Electrons at fillings 1/5, 4/11 and 2/3 of the n = 2 Landau level, near a stronger dielectric

Spin-polarized electrons on the infinite plane are confined to the n = 2 Landau level, with ν particles per flux quantum. Lengths are in magnetic lengths ℓ, and energies in e²/ℓ. A half-space with 9 times the host's permittivity begins at distance 3, which gives each unit charge an image −0.8. The pair potential is v(r) = 1/r − 0.8/√(r² + 36), with transform v̂(k) = 2π(1 − 0.8 exp(−6k))/k. The level's form factor is F = 1 − x + (1/8)x², with x = k². We bound ε, the least interaction energy per particle less the uniform mean field, in this projected model.

Bounds are rounded outwards: lower ones and their terms down, and upper ones (the trial states' energies) up. Gaps and percentages come from the printed numbers.

The guiding centres Rⱼ have a structure factor s = ⟨|Σⱼ exp(ik·Rⱼ)|²⟩/N ≥ 0, averaged over angles and without the mean density's peak. Write x = k² and [f] = ∫s f exp(−x/2) dx. A particle has on average aₘ = 2ν − 2(−1)ᵐ + [Lₘ] ≥ 0 partners of relative angular momentum m, with Laguerre's Lₘ(x). The statistics make aₘ = 0 for even m. Pairs of holes can't be negative in number either, so aₘ ≥ 8 − 4/ν for odd m. With U = (1 − x + (1/8)x²)² v̂/(4π), ε = ε₀ + [U]/2, where ε₀ = −½∫U exp(−x/2) dx = −0.34193, rounded down. Since s ≥ 0, any W ≤ U has [W] ≤ [U]. A certificate is a W whose moment the constraints bound from below. Interval arithmetic proves each inequality for all x > 0.

Those are the pair constraints. For three-fermion operators O, ⟨O†O + OO†⟩ ≥ 0 gives matrix conditions on the same unknowns. T2 is for a pair with odd m and a hole with angular momentum j about it, up to some m + j. Its diagonal is aₘ/4 + [ψ] ≥ 1, where ψ = 2(i!/(i + l)!) xˡ Lᵢ⁽ˡ⁾(x)² exp(−x/2), i = min(m, j) and l = |m − j|. T1 is for three particles, up to some total angular momentum, and starts with 3a₁ + a₃ ≥ 16 − 16/(3ν).

ν = 1/5. Use T2 for m = 3 and j = 2, with ψ = (2/3)x(3 − 3x + (1/2)x²)² exp(−x/2). The optimum with pair constraints alone violates it, with a₃/4 + [ψ] = 0.983.
W = 0.0854L₀ + 0.0402L₂ + 0.024775L₃ + 0.068L₄ + 0.0114L₅ + 0.0231ψ = 0.229775 − 0.483725x + 0.636525x²/2 − 0.410775x³/6 + 0.125x⁴/24 − 0.0114x⁵/120 + 0.0231ψ ≤ U

x | 0.5 | 1.2 | 2 | 4.1 | 6.8 | 10 | 15
U | 0.1973 | 0.0002 | 0.0884 | 0.2463 | 0.0001 | 1.937 | 25.76
W | 0.0751 | 9×10⁻⁶ | 0.0793 | 0.2462 | −0.0007 | 1.889 | 25.69

So [W] = 0.33795 − 0.45955ν + 0.019a₃ + 0.0114a₅ + 0.0231(a₃/4 + [ψ] − 1), and ε ≥ −0.34193 + 0.12302 = −0.21891.

ν = 4/11. Use T2 for m = 1 and j = 1, with ψ = 2(1 − x)² exp(−x/2). The optimum with pair constraints alone violates it, with a₁/4 + [ψ] = 0.843.
W = 0.0535L₀ + 0.01455L₁ + 0.0321L₂ + 0.0544L₄ + 0.0076L₅ + 0.0582ψ = 0.16215 − 0.33435x + 0.4345x²/2 − 0.2936x³/6 + 0.0924x⁴/24 − 0.0076x⁵/120 + 0.0582ψ ≤ U

x | 0.5 | 1.3 | 2 | 4 | 5.8 | 10 | 14.4
U | 0.1973 | 0.0035 | 0.0884 | 0.2500 | 0.0735 | 1.937 | 20.65
W | 0.0661 | 0.0034 | 0.0734 | 0.2315 | 0.0725 | 1.841 | 20.63

So [W] = 0.2939 − 0.3243ν + 0.0076a₅ + 0.0582(a₁/4 + [ψ] − 1), and ε ≥ −0.34193 + 0.08798 = −0.25395.

ν = 2/3. Use T2 for m = 1 and j = 1, with ψ = 2(1 − x)² exp(−x/2). The optimum with pair constraints alone violates it, with a₁/4 + [ψ] = 0.954.
W = 0.0536L₀ + 0.014625L₁ + 0.0322L₂ + 0.0545L₄ + 0.0077L₅ + 0.0585ψ = 0.162625 − 0.335525x + 0.4362x²/2 − 0.295x³/6 + 0.093x⁴/24 − 0.0077x⁵/120 + 0.0585ψ ≤ U

x | 0.5 | 1.3 | 2 | 4 | 5.7 | 10 | 14.2
U | 0.1973 | 0.0035 | 0.0884 | 0.2500 | 0.0854 | 1.937 | 19.12
W | 0.0663 | 0.0033 | 0.0736 | 0.2323 | 0.0847 | 1.848 | 19.12

So [W] ≥ 0.09301 + 0.0077(a₅ − 2) + 0.0585(a₁/4 + [ψ] − 1), and ε ≥ −0.34193 + 0.04650 = −0.29543.

Upper bounds come from Hartree–Fock states. Uniform occupation gives νε₀, and each density wave adds its direct energy less its exchange.

State | ν = 1/5 | ν = 4/11 | ν = 2/3
uniform occupation | −0.0683 | −0.1243 | −0.2279
stripes | −0.1744 (period 6.1) | −0.2211 (period 6.1) | −0.2777 (period 6.1)
triangular Wigner crystal | −0.1910 | −0.2018 | −0.2696 (of holes)
triangular crystal of 2-particle bubbles | −0.1825 | −0.2253 | −0.2820 (of holes)
triangular crystal of 3-particle bubbles | −0.1338 | −0.2248 | −0.2789 (of holes)
triangular crystal of 4-particle bubbles | – | −0.2068 | −0.2668 (of holes)

Optimized lower bounds follow, first from the pair constraints up to a given m, and last with one group of them left out.

Constraints | ν = 1/5 | ν = 4/11 | ν = 2/3 | Time
s ≥ 0 alone | −0.3420 | −0.3420 | −0.3420 | –
m ≤ 1 | −0.3420 | −0.3420 | −0.3420 | 0.1 s
m ≤ 3 | −0.3420 | −0.3420 | −0.3420 | 0.1 s
m ≤ 5 | −0.2236 | −0.2587 | −0.2973 | 0.07 s
m ≤ 7 | −0.2155 | −0.2572 | −0.2960 | 0.1 s
m ≤ 11 | −0.2151 | −0.2565 | −0.2957 | 0.09 s
m ≤ 15 | −0.2150 | −0.2565 | −0.2956 | 0.1 s
m ≤ 19 | −0.2149 | −0.2564 | −0.2956 | 0.2 s
pairs and T1 to 15 | −0.2149 | −0.2556 | −0.2956 | 0.3 s
pairs and T2 to 4 | −0.2149 | −0.2518 | −0.2943 | 0.2 s
pairs and T2 to 10 | −0.2141 | −0.2491 | −0.2930 | 0.6 s
pairs and T1 to 15 and T2 to 16 | −0.2131 | −0.2462 | −0.2918 | 1.3 s
m ≤ 19 without the statistics' zeros | −0.2149 | −0.2570 | −0.2960 | –
m ≤ 19 without aₘ ≥ 0 | −0.2428 | −0.2631 | −0.2956 | –
m ≤ 19 without hole pairs | – | – | −0.3007 | –

With gaps relative to the best trial state's gain over uniform occupation:
At ν = 1/5, −0.2131 ≤ ε ≤ −0.1910 (18%); T1 and T2 close 7.5% of the gap that pairs leave.
At ν = 4/11, −0.2462 ≤ ε ≤ −0.2253 (21%); T1 and T2 close 33% of the gap that pairs leave.
At ν = 2/3, −0.2918 ≤ ε ≤ −0.2820 (18%); T1 and T2 close 28% of the gap that pairs leave.

The first amplitudes at the relaxations' optima are uncertified, and 0 means under 0.0005.

m | 1 | 3 | 5 | 7
pseudopotential Vₘ | 0.247 | 0.209 | 0.159 | 0.109
ν = 1/5: aₘ with pair constraints | 0.07 | 0 | 0 | 0
with T1 and T2 | 0.17 | 0 | 0 | 0.66
in the best trial state | 0.01 | 0.17 | 0.70 | 1.39
ν = 4/11: aₘ with pair constraints | 1.46 | 0 | 0 | 2.68
with T1 and T2 | 1.33 | 0.38 | 0.33 | 2.60
in the best trial state | 1.07 | 0.58 | 1.37 | 1.85
ν = 2/3: aₘ with pair constraints | 2.62 | 2.00 | 2.00 | 2.83
with T1 and T2 | 2.60 | 2.10 | 2.08 | 3.27
in the best trial state | 2.52 | 2.19 | 2.54 | 2.81